Casimir inequalities for a spin-(½, 1, 1, ½) Heisenberg strip with four sites, one triangle and one square per cell

Each cell n ∈ ℤ has spins aₙ, bₙ, cₙ and dₙ of lengths ½, 1, 1 and ½ (ħ = 1), and

H = Σₙ [4 (aₙ·bₙ + aₙ·cₙ + dₙ·aₙ₊₁) + aₙ·aₙ₊₁ + bₙ·cₙ + cₙ·dₙ].

Bound the ground-state energy per cell, e, in exact rationals by adding angular momenta.

Bounds and percentage ranges are rounded outwards (lower ends down, upper ends up), but a fraction's decimal after ≈ is rounded to the nearest. The gap and percentages come from the printed bounds.

Averaged over n, let x = ⟨aₙ·bₙ⟩, y = ⟨aₙ·cₙ⟩, z = ⟨aₙ·aₙ₊₁⟩, u = ⟨bₙ·cₙ⟩, v = ⟨cₙ·dₙ⟩ and w = ⟨dₙ·aₙ₊₁⟩, so that e = 4x + 4y + z + u + v + 4w. A block here is two groups of spins, with one coupling inside each and one between them. The pairs in a group of total length A add up to [A(A + 1) − Σs(s + 1)]/2, and groups of lengths A ≥ B have a scalar product in [−B(A + 1), AB]. A block's lowest level is a linear inequality on the means, and a linear program combines these.

Single bonds give x ≥ −1, y ≥ −1, z ≥ −3/4, u ≥ −2, v ≥ −1 and w ≥ −3/4, so e ≥ −4 − 4 − 3/4 − 2 − 1 − 3 = −59/4 = −14.75.

Blocks of three spins:
- (a₁ + b₁ + c₁)² ≥ 3/4 (spin ½ or more) puts its three pairs' sum at or above (3/4 − 3/4 − 2×2)/2, so x + y + u ≥ −2 (the last optimum had −4).
- With b₁ + c₁ of length 0, 1 or 2, 4 a₁·(b₁ + c₁) + b₁·c₁ is at least 0 − 2 = −2, −4 − 1 = −5 or −6 + 1 = −5, so 4x + 4y + u ≥ −5 (was −10).
- a₂·(d₁ + b₂) ≥ −½×(3/2 + 1), so x + w ≥ −5/4 (was −7/4).
- a₂·(d₁ + c₂) ≥ −½×(3/2 + 1), so y + w ≥ −5/4 (was −7/4).
- a₂·(a₁ + d₁) ≥ −½×(1 + 1), so z + w ≥ −1 (was −3/2).
- d₁·(c₁ + a₂) ≥ −½×(3/2 + 1), so v + w ≥ −5/4 (was −7/4).
Then e = (1/3)(x + y + u) + (2/3)(4x + 4y + u) + (x + w) + (y + w) + (z + w) + (v + w) ≥ −2/3 − 10/3 − 5/4 − 5/4 − 1 − 5/4 = −35/4 = −8.75. An optimal point is x = −1/2, y = −1/2, z = −1/4, u = −1, v = −1/2, w = −3/4. Such blocks of four, five or six gain nothing in x, y, z, u, v and w alone.

Bring in the uncoupled p = ⟨dₙ·bₙ₊₁⟩ and q = ⟨dₙ·cₙ₊₁⟩, which must cancel in the end:
- With d₁ + b₂ + c₂ of length ½, 3/2 or 5/2, 5 a₂·(d₁ + b₂ + c₂) + d₁·b₂ + d₁·c₂ + b₂·c₂ is at least −15/4 − 2 = −23/4, −25/4 − 1/2 = −27/4 or −35/4 + 2 = −27/4, so 5x + 5y + u + 5w + p + q ≥ −27/4.
- a₂·(a₁ + d₁ + a₃) ≥ −½×(3/2 + 1), so 2z + w ≥ −5/4.
- With b₂ + c₂ of length 0, 1 or 2, −4 d₁·(b₂ + c₂) + b₂·c₂ is at least 0 − 2 = −2, −2 − 1 = −3 or −4 + 1 = −3, so u − 4p − 4q ≥ −3.
Then e = (3/8)(4x + 4y + u) + (1/2)(5x + 5y + u + 5w + p + q) + (1/2)(2z + w) + (1/8)(u − 4p − 4q) + (v + w) ≥ −15/8 − 27/8 − 5/8 − 3/8 − 5/4 = −15/2 = −7.5. An optimal point is x = −1/2, y = −1/2, z = −1/2, u = −1, v = −1, w = −1/4, p = 1/2, q = 0.

Bring in the uncoupled r = ⟨aₙ·bₙ₊₁⟩ and t = ⟨aₙ·cₙ₊₁⟩, which must cancel in the end:
- With a₁ + b₂ + c₂ of length ½, 3/2 or 5/2, 5 a₂·(a₁ + b₂ + c₂) + a₁·b₂ + a₁·c₂ + b₂·c₂ is at least −15/4 − 2 = −23/4, −25/4 − 1/2 = −27/4 or −35/4 + 2 = −27/4, so 5x + 5y + 5z + u + r + t ≥ −27/4.
- With b₂ + c₂ of length 0, 1 or 2, −4 a₁·(b₂ + c₂) + b₂·c₂ is at least 0 − 2 = −2, −2 − 1 = −3 or −4 + 1 = −3, so u − 4r − 4t ≥ −3.
Then e = (1/5)(5x + 5y + 5z + u + r + t) + (3/5)(5x + 5y + u + 5w + p + q) + (3/20)(u − 4p − 4q) + (1/20)(u − 4r − 4t) + (v + w) ≥ −27/20 − 81/20 − 9/20 − 3/20 − 5/4 = −29/4 = −7.25. An optimal point is x = −5/6, y = −1/6, z = −1/4, u = −1, v = −1, w = −1/4, p = 0, q = 1/2, r = 0, t = 1/2.

All two-group blocks of up to six among nine consecutive spins (ordered a₁, b₁, c₁, d₁, a₂, …), with 32 unknowns, stay at −29/4. The uncoupled p, q, r and t were picked with hindsight, by trying subsets of the means in this program's certificate.

From above, take products of blocks in which two groups at full length are coupled to their least total spin. The projection theorem gives the moments, and a bond between blocks has their product. Periods of 1 and 2 cells were searched.
- Single spins, repeated every two cells: point a₁, d₁, b₂, c₂ up and b₁, c₁, a₂, d₂ down. Then x = −1/2, y = −1/2, z = −1/4, u = 1, v = −1/2 and w = −1/4, so e ≤ −19/4 = −4.75.
- Pairs, repeated every two cells: couple b₁ with a₁ to total spin ½, pointing up, so that ⟨a₁·b₁⟩ = −1, ⟨bᶻ₁⟩ = 2/3 and ⟨aᶻ₁⟩ = −1/6; likewise c₁ with d₁, pointing up; likewise b₂ with a₂, pointing down; likewise c₂ with d₂, pointing down. Then x = −1, y = −1/9, z = −1/36, u = 4/9, v = −1 and w = −1/36, so e ≤ −185/36 ≈ −5.1389.
- Up to five spins, repeated every two cells: couple d₁ + b₂ + c₂ (spin 5/2) with a₂ to total spin 2, pointing down, so that, for example, ⟨d₁·a₂⟩ = −7/20, ⟨a₂·b₂⟩ = −7/10, ⟨dᶻ₁⟩ = −7/15, ⟨bᶻ₂⟩ = −14/15 and ⟨aᶻ₂⟩ = 1/3; likewise d₂ + b₃ + c₃ with a₃, pointing up. Then x = −7/10, y = −7/10, z = −1/9, u = 1, v = −98/225 and w = −7/20, so e ≤ −491/75 ≈ −6.5467.

Numerically, locally translation-invariant density matrices on 9 spins certify e ≥ −6.904 (2 s for the best cluster tried), and a matrix-product state of bond dimension 32 certifies e ≤ −6.857 (2 s). The gap between the rational bounds −29/4 and −491/75 is 0.703, about 10% of |e| ≈ 6.857. By the numerical bounds, the rational lower bound's own error is 49 to 56% of that gap.

The matrix-product state has x = −0.708, y = −0.662, z = −0.147, u = 0.833, v = −0.820, w = −0.311, p = 0.459, q = 0.394, r = 0.396 and t = 0.270 (uncertified). Its excess over −29/4 is the sum of each inequality's slack times its multiplier:

inequality | slack | multiplier | product
5x + 5y + 5z + u + r + t ≥ −27/4 | 0.664 | 1/5 | 0.133
5x + 5y + u + 5w + p + q ≥ −27/4 | 0.031 | 3/5 | 0.019
u − 4p − 4q ≥ −3 | 0.421 | 3/20 | 0.063
u − 4r − 4t ≥ −3 | 1.169 | 1/20 | 0.058
v + w ≥ −5/4 | 0.119 | 1 | 0.119

These products, from the rounded means, add up to 0.392.

With coupling J on the x, y and w bonds, e = Jx + Jy + z + u + v + Jw. Keep to coupled pairs. Other blocks then matter too:
- a₂·(a₁ + a₃) ≥ −½×(1 + 1), so z ≥ −1/2.
- c₁·(b₁ + d₁) ≥ −1×(3/2 + 1), so u + v ≥ −5/2.
- a₂·(d₁ + b₂ + c₂) ≥ −½×(5/2 + 1), so x + y + w ≥ −7/4.

J | optimal x, y, z, u, v, w | e ≥
0 to 1 | −1/2, 0, −1/2, −3/2, −1, −1/4 | −3 − (3/4)J
1 to 3/2 | −1/2, −1/2, −1/2, −1, −1, −1/4 | −5/2 − (5/4)J
3/2 to 8 | −1/2, −1/2, −1/4, −1, −1/2, −3/4 | −7/4 − (7/4)J